A Schur complement for Rydberg atoms with blockade on two triangles that share a side

The bonds ⟨ij⟩ are 1–2, 1–3, 2–3, 2–4, 3–4. Each atom is 0 or 1 (excited, at energy δ), and bonded atoms are never both excited. Each allowed flip has amplitude −g. Enclose the lowest eigenvalue E₀ for
  (a) g = 2 on sites 1, 4 and 1 elsewhere; δ = −1
  (b) g = 1; δ = 4
  (c) g = 2; δ = 1 on sites 1, 4 and −2 elsewhere

Bounds, including intermediate ones, are rounded outwards (lower ones down, upper ones up). Percentages come from the rounded numbers as printed.

(a) No off-diagonal element is positive, so by Perron–Frobenius some ground state is nonnegative and has every symmetry. Up to the site permutations (1 4) and (2 3), the amplitudes (with their weights) are ψ₁ on 0000 (1), ψ₂ on 1000 (2), ψ₃ on 0100 (2), ψ₄ on 1001 (1). The weight w counts the configurations that share an amplitude. H is symmetric for the squared norm Σ wψ², and ⟨H⟩ = Σ wψ(Hψ)/Σ wψ². On the amplitudes, H acts as
  (Hψ)₁ = −4ψ₂ − 2ψ₃
  (Hψ)₂ = −2ψ₁ − ψ₂ − 2ψ₄
  (Hψ)₃ = −ψ₁ − ψ₃
  (Hψ)₄ = −4ψ₂ − 2ψ₄

Single out ψ₄, which has the lowest diagonal entry. Call its index a, and write Hₐₖ for the coefficient of ψₖ in (Hψ)ₐ. The block Q of the other amplitudes has no positive off-diagonal element. So for any positive vector u, it exceeds the diagonal matrix of the ratios dₖ = (Qu)ₖ/uₖ by a sum of squares. Eliminating those amplitudes then proves H ≥ E, if E is below every dₖ and Σₖ HₐₖHₖₐ/(dₖ − E) ≤ Hₐₐ − E. With u = (7, 8, 2) the ratios are −36/7, −11/4, −9/2, and E = −5.23 passes:
  8/(−11/4 + 5.23) ≤ 3.2259 ≤ −2 + 5.23 = 3.23.

With u = (12, 14, 3) the ratios are −31/6, −19/7, −5, and E = −5.21 passes:
  8/(−19/7 + 5.21) ≤ 3.2055 ≤ −2 + 5.21 = 3.21.

For an upper bound, ψ = (9, 11, 2, 14) has Hψ = (−48, −57, −11, −72) and ⟨H⟩ = (−432 − 1254 − 44 − 1008)/(81 + 242 + 8 + 196) = −2738/527 ≤ −5.1954. Second-order perturbation theory, Hₐₐ − Σₖ HₐₖHₖₐ/(Hₖₖ − Hₐₐ), gives −2 − 8 = −10, provably too low.

Hence −5.21 ≤ E₀ ≤ −5.1954, a gap of 0.46% of the trial energy's depth below the best unsymmetrized configuration (at −2). Numerically (uncertified) E₀ ≈ −5.1970, so the lower bound has 89% of the slack.

(b) Now
  (Hψ)₁ = −2ψ₂ − 2ψ₃
  (Hψ)₂ = −ψ₁ + 4ψ₂ − ψ₄
  (Hψ)₃ = −ψ₁ + 4ψ₃
  (Hψ)₄ = −2ψ₂ + 8ψ₄

Single out ψ₁. With u = (1, …, 1) the ratios are 3, 4, 6, and E = −0.92 passes:
  2/(3 + 0.92) + 2/(4 + 0.92) ≤ 0.9168 ≤ 0.92.

With u = (7, 7, 2) the ratios are 26/7, 4, 1, and E = −0.86 passes:
  2/(26/7 + 0.86) + 2/(4 + 0.86) ≤ 0.8488 ≤ 0.86.

For an upper bound, ψ = (19, 4, 4, 1) has Hψ = (−16, −4, −3, 0) and ⟨H⟩ = (−304 − 32 − 24)/(361 + 32 + 32 + 1) = −60/71 ≤ −0.8450. Second-order perturbation theory gives −1/2 − 1/2 = −1, provably too low.

Hence −0.86 ≤ E₀ ≤ −0.8450, a gap of 1.8% of the trial energy's depth below the best unsymmetrized configuration (at 0). Numerically E₀ ≈ −0.8457, so the lower bound has 95% of the slack.

(c) Now
  (Hψ)₁ = −4ψ₂ − 4ψ₃
  (Hψ)₂ = −2ψ₁ + ψ₂ − 2ψ₄
  (Hψ)₃ = −2ψ₁ − 2ψ₃
  (Hψ)₄ = −4ψ₂ + 2ψ₄

Single out ψ₃. With u = (1, …, 1) the ratios are −4, −3, −2, and E = −6.02 passes:
  8/(−4 + 6.02) ≤ 3.9604 ≤ −2 + 6.02 = 4.02.

With u = (11, 5, 3) the ratios are −20/11, −23/5, −14/3, and E = −4.74 passes:
  8/(−20/11 + 4.74) ≤ 2.7381 ≤ −2 + 4.74 = 2.74.

For an upper bound, ψ = (11, 5, 8, 3) has Hψ = (−52, −23, −38, −14) and ⟨H⟩ = (−572 − 230 − 608 − 42)/(121 + 50 + 128 + 9) = −33/7 ≤ −4.7142. Second-order perturbation theory gives −2 − 4 = −6, provably too low.

Hence −4.74 ≤ E₀ ≤ −4.7142, a gap of 0.95% of the trial energy's depth below the best unsymmetrized configuration (at −2). Numerically E₀ ≈ −4.7150, so the lower bound has 97% of the slack.